Boundary terms in a cluster bound for the Hubbard model on a chain with four-rings and six sites per cell at n = 1/4

Spin-½ electrons move on an infinite one-dimensional lattice with sites A, B, C, D, E and F in each cell. Each cell's bonds, with the far end's cell offset in brackets, are of three types:
  α: A–B, A–C, D–F, E–F
  β: B–D, B–E, C–D, C–E
  γ: F–A(1)
Each site has three bonds.

  H = −Σ_bonds t T_ij + Σ_sites U d_i,

with T_ij = Σ_σ (c†_iσ c_jσ + h.c.), n_i = n_i↑ + n_i↓ and d_i = n_i↑ n_i↓. Here t = 1 and U = 4. There are n = 1/4 electrons per site, or 3/2 per cell, and e is the ground-state energy per site.

Take the cluster B0 C0 D0 E0 F0 A1, with sites numbered 1 to 6 in that order. Sites are named by position, so B1 is site B of cell 1. Which equalities between the means of equivalent operators raise its lower bound on e most, starting from equal weights?

Bounds are rounded outwards (lower ones down, upper ones up). Gaps and percentages come from the printed numbers.

Averaging a ground state over the lattice's symmetries keeps its energy and gives equivalent terms equal means. The equivalent sites are A ~ F and B ~ C ~ D ~ E. So if a cluster operator h has the same total coefficient, for each type of term, as one cell of H − μ Σ n_i, then 6e − 1.5μ = ⟨h⟩, which is at least the lowest level λ of h over all sectors of particle number and Sᶻ. Each bound has its own best μ, and a cluster's means refer to a mixture of the lowest states of h with the right density. The cluster has the bonds α 35 45, β 13 14 23 24, γ 56. Equal weights give
  h = −2(T_35 + T_45) − (T_13 + T_14 + T_23 + T_24 + T_56) + 4(d_1 + d_2 + d_3 + d_4 + d_5 + d_6) − μ[(n_1 + n_2 + n_3 + n_4 + n_5 + n_6)],
and e ≥ −0.8325 at μ ≈ −2.87. The largest sector has 400 states. Some of the means that should agree are (uncertified)
  d_5 0.028, d_6 0.0002;
  n_5 0.475, n_6 0.048;
  n_1 0.135, n_3 0.354.

Upper bounds come from trial states. Uncorrelated sites, filled at random so as to minimize just the on-site terms, have energy 0. A Hartree–Fock state (local spins up to 0.05, a net spin of 0.04 per site) gives e ≤ −0.6571. Matrix-product states of bond dimension 16, 40 and 100 give e ≤ −0.6796, −0.6809 and −0.6810. A gap is the distance from a lower bound to −0.6810, relative to the energy 0.6810 gained over the uncorrelated sites.

If operators O₁ and O₂ are equivalent in the lattice, a multiple of O₁ − O₂ may be added to h, and the best one forces ⟨O₁⟩ = ⟨O₂⟩. Below, operators are averaged over the permutations generated by (3 4) and (1 2). We write X_ij = Σ_σ (c†_iσ c_jσ + h.c.) n_i,−σ, Y_ij = Σ_σ (c†_iσ c_jσ + h.c.)(n_i,−σ − n_j,−σ)² and R_kij = c†_k↑ c†_k↓ (c_i↓ c_j↑ + c_j↓ c_i↑) + h.c. For the five types of operator whose means disagree most, among simple ones on up to three orbitals, imposing just the most violated relation gives
  n_5 − n_6, with mean 0.427: e ≥ −0.7478;
  T_34 − T_12, with mean 0.418: e ≥ −0.7872;
  n_3 − n_1, with mean 0.219: e ≥ −0.7865;
  Y_34 − Y_12, with mean 0.158: e ≥ −0.8091;
  X_34 − X_12, with mean 0.079: e ≥ −0.8091.
Each step below makes such trials and keeps the best, reoptimizing all coefficients. An arrow is a translation, and ~ another symmetry.
step | O₁ | O₂ | their sites | ⟨O₁⟩, ⟨O₂⟩ before | both after | lower bound | its rise as a share of the starting gap
1 | n_5 | n_6 | F0 ~ A1 | 0.475, 0.048 | 0.283 | −0.7478 | 56%
2 | n_3 | n_1 | D0 ~ B0 | 0.323, 0.143 | 0.248 | −0.7175 | 20%
3 | X_56 | X_65 | F0 A1 ~ A1 F0 | 0.042, 0.019 | 0.036 | −0.7160 | 1.0%
4 | R_314 | R_123 | D0 B0 E0 ~ B0 C0 D0 | 0.037, 0.028 | 0.034 | −0.7153 | 0.5%

Steps 3 and 4 bring in operators that h did not contain. Rounded to three decimals, the final certificate, at μ = −2.565, adds to h
  1.777(n_5 − n_6) + 1.806(n_3 − n_1) + 0.783(X_56 − X_65) + 0.815(R_314 − R_123).
With 0, 1, 2, … electrons the lowest levels are about 0.00, −0.444, −0.444, 0.41, 2.60, 5.40, 9.35, 14.46, 20.32, 26.58, 33.27, 43.60, 54.78. The proved minimum gives e ≥ [−0.4443 − 2.565 × 1.5]/6 = −0.7153.

Optimizing the weights of H's terms imposes 4 relations and gives −0.7153. Whole families, with S_i the spin at i, P_ij = c†_i↑ c†_i↓ c_j↓ c_j↑ + h.c. and S_ij = ½ c†_i σ c_j + h.c. (σ being the Pauli matrices), add next to nothing to that. The trials were of T_ij, n_i n_j, S_i·S_j, P_ij, X_ij, Y_ij, n_i d_j, d_i d_j, n_k T_ij, S_k·S_ij, R_kij, d_k T_ij, n_k n_i n_j, n_k S_i·S_j and d_k S_i·S_j, alone and in combination.

The gap 0.0343 of the best bound splits among the terms of H by the difference of their uncertified means:
term | coefficient per site | mean in the bound | in the best trial state | part of the gap
d_i on A and F | 4/3 | 0.0053 | 0.0044 | −0.001
d_i on B, C, D and E | 8/3 | 0.0053 | 0.0062 | 0.002
T_ij on α bonds | −2/3 | 0.4929 | 0.4592 | 0.022
T_ij on β bonds | −2/3 | 0.4901 | 0.5085 | −0.012
T_ij on γ bonds | −1/6 | 0.4864 | 0.3494 | 0.023

Result: −0.7153 ≤ e ≤ −0.6810, a gap of 5.0%. The lower bound comes from step 4, as worked above. The best mean-field energy found, −0.6571, is too high by 0.0239 to 0.0582.